Two qubits with YY coupling, and one mode with transverse coupling

With Pauli matrices X, Y, Z and an untruncated oscillator a, in units of a's quantum,
H = 1.5(Z₁ + Z₂) + 0.5Y₁Y₂ + a†a + 0.4(X₁ + X₂)(a + a†).
Bound the ground energy E from below, by sums of squares and by constraints on the ground state's moments.

Bounds are rounded outwards (lower ones down, upper ones up). Gaps and percentages come from the printed numbers.

H is real and commutes with Z₁Z₂(−1)^(a†a) and the relabelling (2 → 1, 1 → 2). A Ritz state with up to 8 quanta gives E ≤ −3.13186337, which is S ≈ 0.0905 below the uncoupled level at −3.0414. Dropping the square A†A with A = 0.4(X₁ + X₂) + a leaves −0.32 + 1.5(Z₁ + Z₂) − 0.32X₁X₂ + 0.5Y₁Y₂, so E ≥ −3.4301, a gap of 3.3 S.

Any other squares A†A may be dropped too, if what remains acts on the qubits alone. Letting A combine a, a† and qubit operators of the same symmetry gives −3.1337, closing 99% of that gap. Further terms in A, the best pair first, with the runners-up in brackets:
X₁X₂a and X₁X₂a†: −3.131895, 99.99% closed (in their place, the pair with Z₁Z₂a would reach about −3.131992 and that with Y₁Y₂a −3.132083).

Pruned and rounded, such a certificate is H = R + Σ Qᵢⱼvᵢ†vⱼ, with Q positive semidefinite and given by its lower triangle:
v = (X₁ + X₂, i(Y₁ + Y₂), a, a†),
Q = [0.386; −0.436, 0.505; 0.248, −0.184, 0.927; 0.152, −0.184, 0, 0.073].
Expanding reproduces H's terms with oscillators, here up to adjoints and relabelling:
X₁a: 0.248 + 0.152 = 0.4
a†a: 0.927 + 0.073 = 1
iY₁a: 0.184 − 0.184 = 0
What remains is R = −1.855 + 0.628(Z₁ + Z₂) − 0.772X₁X₂ − 0.51Y₁Y₂, whose lowest eigenvalue gives E ≥ −3.139. This short version closes 98% of the first gap.

Allowing every A that is linear in the oscillator is the same as minimizing ⟨H⟩ over moments of degree 2 with all ⟨A†A⟩ ≥ 0, and gives −3.1318652. An eigenstate also has ⟨[H, O]⟩ = 0.
A ground state has ⟨O†[H, O]⟩ ≥ 0 as well, since O cannot lower its energy. One case limits the fourth moment:
O = a²: ⟨0.8(X₁a†²a + X₂a†²a) + 2a†²a²⟩ ≤ 0.

In the table O runs over the products whose commutator fits the degree, and ⟨Oᵢ†[H, Oⱼ]⟩ is a positive matrix. A row keeps the bound from a subset of its constraints if that came out higher.
constraints | moments | lower bound | gap/S | time
degree 2: squares | 19 | −3.1318652 | 2.0e-5 | 10 ms
and [H, O] | 19 | −3.13186410 | 8.1e-6 | 20 ms
and O†[H, O] | 19 | −3.13186410 | 8.1e-6 | 50 ms
degree 4: squares alone | 44 | −3.1318652 | 2.0e-5 | 30 ms
and O†[H, O] for O = a² | 44 | −3.13186363 | 2.9e-6 | 30 ms
and [H, O] | 44 | −3.13186350 | 1.4e-6 | 30 ms
and O†[H, O] | 44 | −3.13186338* | 1.1e-7 | 70 ms
*Proved, but the solver was too inaccurate to tell whether these constraints give more.
Squares of degree 4 alone gain nothing, as their quartic terms cannot cancel. The solver's residuals are bounded with the ground state's ‖aᵏψ‖ ≤ 0.8ᵏ, which follows from taking those powers for O. Maximizing ⟨H⟩ under the last row's constraints gives E ≤ −3.1318633 with no trial state.

With ⟨H⟩ held below the Ritz bound, the sixth row encloses these moments of the equal mixture of ground states:
moment | first row's optimum (uncertified) | proved
⟨Z₁⟩ | −0.960 | [−0.9601, −0.9600]
⟨Y₁Y₂⟩ | −0.165 | [−0.1650, −0.1649]
⟨X₁a⟩ | −0.125 | [−0.1255, −0.1254]
⟨a²⟩ | 0.100 | [0.1003, 0.1004]
⟨a†a⟩ | 0.032 | [0.0315, 0.0316]